A Peierls distortion of the attractive Hubbard model on the ladder with unequal legs at n = 1

Spin-½ electrons move on an infinite one-dimensional lattice with sites A, B, C and D in each cell. Each cell's bonds, with the far end's cell offset in brackets, are of three types:
  α (one leg): A–C, C–A(1), with t = 1
  β (the other leg): B–D, D–B(1), with t = 0.3
  γ (rungs): A–B, C–D, with t = 0.5
Each site has three bonds.

  H = −Σ_bonds t T_ij + Σ_sites (U/2) q_i²,

with T_ij = Σ_σ (c†_iσ c_jσ + h.c.) and q_i = n_i − 1. Here U = −8. There is n = 1 electron per site, and e is the ground-state energy per site. A static distortion multiplies t by 1 + u on A–C, and by 1 − u on C–A(1), at an elastic cost Ku² per site, with |u| ≤ 1. For which K does the minimum of Φ = e(u) + Ku² provably lie at u ≠ 0, and where?

Bounds on e, Φ and |u| are rounded outwards (lower ones down, upper ones up), and the limits on K down. Gaps come from the printed numbers.

Lower bounds come from Anderson's argument. In a symmetry-averaged state equivalent terms have equal means, so one cell of H has the same mean as any cluster operator h with the same total coefficient for each type of term. That mean is at least the lowest level of h over all particle numbers, or the sum of these if several clusters share h. The equivalent sites are A ~ C and B ~ D. At u ≠ 0 only the symmetries that keep the distortion count, so some types split. The coefficients are optimized on the sites A0 C0 D0 A1 (I) and B0 C0 D0 B1 (II), and then on A0 B0 C0 D0 A1 B1 C1 D1, there with T_ij and S_i·S_j allowed on further pairs (S_i the spin at i), in 6 s a point. Sites are named by position, so B1 is site B of cell 1. Upper bounds are from matrix-product states of bond dimension up to 56. The gap between the two is given relative to the energy 0.2028 that the undistorted trial state gains over uncorrelated sites, filled at random so as to minimize just the on-site terms. At u = 0 these have energy −4.0000.

At u = 0, with sites numbered from 1 as listed, the coefficients on four sites round to
  h on I = −2(T_12 + T_24)/2 − 0.7 T_23 − 0.97(q_1² + q_4²)/2 − 7.05 q_2² − 1.79 q_3².
  h on II = −0.6(T_13 + T_34)/2 − 0.3 T_23 + 0.02 q_2² − 0.72(q_1² + q_4²)/2 − 5.49 q_3².
With 0, 1, 2, … electrons the lowest levels are about −9.81, −9.63, −10.743, −10.39, −10.743, −10.39, −10.743, −9.63, −9.81 on I; −6.19, −6.23, −6.328, −6.329, −6.328, −6.329, −6.328, −6.23, −6.19 on II. The proved minima give e ≥ [−10.7435 − 6.3286]/4 ≥ −4.2681. A separate certificate, not shown, has less rounded coefficients, and its own minima over all particle numbers give −4.2680.

At u = 0.5, the coefficients on four sites round to
  h on I = −1.5 T_12 − 0.5 T_24 − 0.71 T_23 − 1.55 q_1² − 6.48 q_2² + 0.01 q_4² − 1.47 q_3².
  h on II = −0.3 T_13 − 0.3 T_34 − 0.29 T_23 + 0.02 q_2² − 0.37 q_1² − 5.79 q_3² − 0.37 q_4².
The levels are about −9.49, −9.55, −10.650, −10.650, −10.650, −10.650, −10.650, −9.55, −9.49 on I; −6.51, −6.55, −6.637, −6.641, −6.637, −6.641, −6.637, −6.55, −6.51 on II. The proved minima give e ≥ [−10.6505 − 6.6406]/4 ≥ −4.3228. A separate certificate with less rounded coefficients gives −4.3221.

The table's other lower bounds, including all those on 8 sites, come from separate certificates that are not shown. Unless stated otherwise, what follows uses the better lower bound in each row.
u | lower bound, 4 sites | lower bound, 8 sites | upper bound | gap
0 | −4.2680 | −4.2249 | −4.2028 | 11%
0.1 | −4.2689 | −4.2284 | – | –
0.2 | −4.2742 | −4.2384 | −4.2234 | 7.4%
0.3 | −4.2854 | −4.2538 | −4.2426 | 5.5%
0.4 | −4.3017 | −4.2733 | −4.2650 | 4.1%
0.5 | −4.3221 | −4.2962 | −4.2901 | 3.0%
0.6 | −4.3459 | −4.3217 | −4.3174 | 2.1%
0.8 | −4.4020 | −4.3798 | −4.3778 | 0.99%
1 | −4.4679 | −4.4462 | – | –

The lattice distorts if some trial state has Φ below the lower bound at u = 0:
  u = 0.2: −4.2234 is too high
  u = 0.3: (−4.2249 + 4.2426)/0.3² proves it for K < 0.196
  u = 0.4: (−4.2249 + 4.2650)/0.4² proves it for K < 0.250
  u = 0.5: (−4.2249 + 4.2901)/0.5² proves it for K < 0.260
  u = 0.6: (−4.2249 + 4.3174)/0.6² proves it for K < 0.256
  u = 0.8: (−4.2249 + 4.3778)/0.8² proves it for K < 0.238
So u ≠ 0 for every K < 0.260. The bound from four sites would reach K < 0.171. If the trial energy at u = 0 were exact, the limit would be 0.515.

A symmetry reverses u, and e is concave in u since H is linear in it. So between grid points e lies above the chords of the lower bounds. At K = 0.21 the best trial state has Φ ≤ −4.3778 + 0.21 × 0.8² ≤ −4.2434.
range of u | slope of the chord | Φ is at least | verdict
0 to 0.1 | −0.035 | −4.2264 | excluded
0.1 to 0.2 | −0.1 | −4.2300 | excluded
0.2 to 0.3 | −0.154 | −4.2349 | excluded
0.3 to 0.4 | −0.195 | −4.2397 | excluded
0.4 to 0.5 | −0.229 | −4.2437 | possible
0.5 to 0.6 | −0.255 | −4.2461 | possible
0.6 to 0.8 | −0.2905 | −4.2479 | possible
0.8 to 1 | −0.332 | −4.2454 | possible
Solving for the crossings, and rounding outwards, leaves 0.48 ≤ |u| ≤ 0.89.

At K = 0.14, u = 0.8 gives Φ ≤ −4.2882, which leaves 0.77 ≤ |u| ≤ 1. At K = 0.4, u = 0.2 gives Φ ≤ −4.2074, which leaves |u| ≤ 0.42. At K = 1, u = 0 gives Φ ≤ −4.2028, which leaves |u| ≤ 0.19.